Six pairs in 12 levels of a triaxial oscillator, with a separable coupling

A grain has 12 twofold levels at ε₁, …, ε₁₂ = 0, 2.2, 2.2, 3.3, 4.4, 5.5, 6.6, 7.7, 7.7, 8.8, 9.9, 11. With b_i† creating a pair in level i and n_i = b_i†b_i = 0 or 1, H = Σ 2ε_i n_i − Σ G_ij b_i†b_j, where G_ij = 3.2·ij/144. Bound the lowest energy E of 12 electrons that are all paired (924 states).

After allowing for any numerical error, bounds are rounded outwards (lower ones down, upper ones up). Gaps come from the printed numbers.

The best single filling of six levels gives E ≤ 35.2 − 91/45 ≤ 33.178. Second-order perturbation theory lowers that by 0.933²/1.91 + 1.2²/3.4 + 1.33²/5.18 + 1.47²/6.91 + … (36 terms) ≈ 3.944, to 29.234, which the bounds below show to be over E. ⟨H⟩ is linear in the positive matrix P_ij = ⟨b_i†b_j⟩ of trace 6, and a single pair's energies are ≥ −0.33, 0.84, 4.39, 4.99, …, so E ≥ 6·(−0.33) = −1.98. Yang's cap of 6·7/12 = 7/2 on P's eigenvalues gives E ≥ (7/2)·(−0.33) + (5/2)·0.84 ≥ 0.94.

Projected BCS gives E ≤ 18.670 and diagonalization gives E ≤ 18.667, a gain of 14.511 on the single filling, and gaps are shares of that. Minimizing ⟨H⟩ under more and more conditions that every state obeys (⪰ 0 marks a Gram matrix) gives lower bounds:
(1) P ⪰ 0, ⟨n_i⟩ ≤ 1 and Σ⟨n_i⟩ = 6 (78 moments, 30 ms): E ≥ 0.472, gap 125%. This optimum has |P(1,3)| = 0.85, above √((1 − ⟨n₁⟩)(1 − ⟨n₃⟩)) = √((1 − 1.00)(1 − 0.72)), which (2) forbids.
(2) Holes, ⟨b_i b_j†⟩ ⪰ 0 (78 moments, 30 ms): E ≥ 1.699, gap 117%.
(3) Positive density matrices for all 66 sets of two levels (144 moments, 0.2 s): E ≥ 1.699, no gain to these digits.
(4) ⟨n_i n_j⟩ ⪰ 0 and Σ_j ⟨n_i n_j⟩ = 6⟨n_i⟩ (144 moments, 0.2 s): E ≥ 18.486, gap 1.2%.
(5) The 24 matrices ⟨m b_i†b_j + (1 − m) b_j b_i†⟩ ⪰ 0, with m = n_k or 1 − n_k and i, j ≠ k (144 moments, 0.2 s): E ≥ 18.486, no gain to these digits.
(6) Both halves of (5) separately, with Σ_(k≠i,j) ⟨n_k b_i†b_j⟩ = 5 P_ij for i ≠ j (804 moments, 0.7 s): E ≥ 18.488, gap 1.2%.
At (5), dropping (2) gives 18.478, (3) gives 2.767 and (4) gives 10.735.

Some of the moments at some of these optima (uncertified), beside the trial states':
optimum | (1) | (2) | (4) | projected BCS | diagonalization
⟨n₁⟩ | 1.00 | 0.50 | 0.99 | 0.99 | 0.99
⟨n₃⟩ | 0.72 | 0.50 | 0.85 | 0.85 | 0.85
⟨n₄⟩ | 0.54 | 0.50 | 0.67 | 0.68 | 0.68
⟨n₅⟩ | 0.46 | 0.50 | 0.49 | 0.51 | 0.51
⟨n₆⟩ | 0.42 | 0.50 | 0.38 | 0.39 | 0.39
⟨n₇⟩ | 0.39 | 0.50 | 0.32 | 0.32 | 0.32
⟨n₈⟩ | 0.38 | 0.50 | 0.28 | 0.28 | 0.28
⟨n₉⟩ | 0.48 | 0.50 | 0.32 | 0.31 | 0.31
⟨n₁₀⟩ | 0.45 | 0.50 | 0.29 | 0.28 | 0.28
⟨n₁₂⟩ | 0.41 | 0.50 | 0.25 | 0.23 | 0.24
P(6,1) | 0.65 | 0.50 | 0.05 | 0.05 | 0.05
P(6,5) | 0.44 | 0.50 | 0.34 | 0.28 | 0.28
P(6,7) | 0.41 | 0.50 | 0.27 | 0.26 | 0.26
P(6,8) | 0.40 | 0.50 | 0.25 | 0.24 | 0.24
P(6,12) | 0.42 | 0.50 | 0.19 | 0.23 | 0.23
P's top eigenvalue | 6.00 | 6.00 | 2.64 | 2.61 | 2.62

In all, E is 18.488 to 18.667, with the lower bound from step (6), whose own certificate isn't printed. Other sectors are bounded by separate runs of step (6) and of the trial states. A single electron added to level 7 blocks it and brings ε = 6.6, for an energy of 28.759 to 28.862, while 6 pairs have 18.488 to 18.667 and 7 have 27.844 to 27.968. The first minus the mean of the other two, an odd–even difference, is 5.441 to 5.696, so an unpaired electron in this level costs energy.